Proving the ground-state spin of a seven-site cluster with 15 bonds as a site energy varies

The seven sites have one orbital each, and the 15 bonds are 1–2–…–7, 1–4, 1–6, 2–5, 2–7, 3–5, 3–6, 3–7, 4–7 and 5–7. The Hamiltonian is H = −t Σ hᵢⱼ + U Σ nᵢ↑nᵢ↓ + V Σ (nᵢ − 1)(nⱼ − 1), where hᵢⱼ = Σσ (c†ᵢσ cⱼσ + h.c.) hops along a bond. Here t = 1, U = 8 and V = 1.5 on the bonds, so energies are in units of t.

Let H(λ) be this Hamiltonian with the energy of sites 3, 5 and 7 raised by λ. E(S) is the finite model's lowest energy with nine electrons and total spin S. Which spin is lowest at each point of 0.5 ≤ λ ≤ 2?

Lower bounds are rounded down, intervals where the spin is proved are rounded inwards, and those that contain a crossing outwards. Percentages come from the printed intervals.

Values on a grid prove nothing in between, but each E is a minimum of functions linear in λ, and so is concave. It therefore lies above the chord through any two lower bounds, between their points, and below the straight line ⟨H(λ)⟩ of any one trial state, whose slope is that state's occupation of the shifted sites. The lower bounds below come from verified Cholesky factorizations (the numbers of multiplets are 490 for S = 1/2 and 224 for S = 3/2; 0.3 s in all), and the lines from the lowest state at each point, rounded upwards.

λ | E(1/2) ≥ | line above E(1/2) | E(3/2) ≥ | line above E(3/2) | other spins ≥
0.5 | 12.5661 | 10.7626 + 3.6072λ | 12.4742 | 10.6649 + 3.6189λ | 13.5761
0.85 | 13.7942 | 11.3175 + 2.914λ | 13.7351 | 10.6873 + 3.5858λ | 14.9015
1 | 14.2302 | 11.3303 + 2.9001λ | 14.2141 | 11.0708 + 3.1434λ | 15.4676
1.07 | 14.4330 | 11.3369 + 2.8937λ | 14.4338 | 11.0787 + 3.1357λ | 15.7313
2 | 17.0854 | 11.4646 + 2.8105λ | 17.3042 | 11.2274 + 3.0385λ | 19.2056

The lines above E(1/2) from λ = 1.07 and 2 meet at λ ≈ 1.53486, at a height of 15.7783. The nearest rival chord, under E(3/2), is at 15.8686 there and clears both ends too, so S = 1/2 on that whole interval. Between λ = 1 and 1.07, the chord under E(1/2) minus the line 11.0708 + 3.1434λ above E(3/2) goes from 0.0160 to −0.001238, which gives S = 3/2 from 1 up to 1.064. The points were chosen one at a time, each near the middle of a long stretch that was still open. Using every interval's chords and the lines from its two ends, they decide this much:

point added | proved | share of the range left open
0.5 and 2 | S = 3/2 on (0.5, 0.65); S = 1/2 on (1.47, 2) | 55%
1 | S = 3/2 on (0.5, 0.81) and (0.92, 1.05); S = 1/2 on (1.09, 2) | 10%
0.85 | S = 3/2 on (0.5, 1.055); S = 1/2 on (1.086, 2) | 2.1%
1.07 | S = 3/2 on (0.5, 1.0662); S = 1/2 on (1.0674, 2) | 0.080%

The quartet and the doublet cross somewhere in 1.0662 ≤ λ ≤ 1.0674. At λ = 1.07 their lines' slopes are 3.1357 and 2.8937, so raising λ favours the doublet.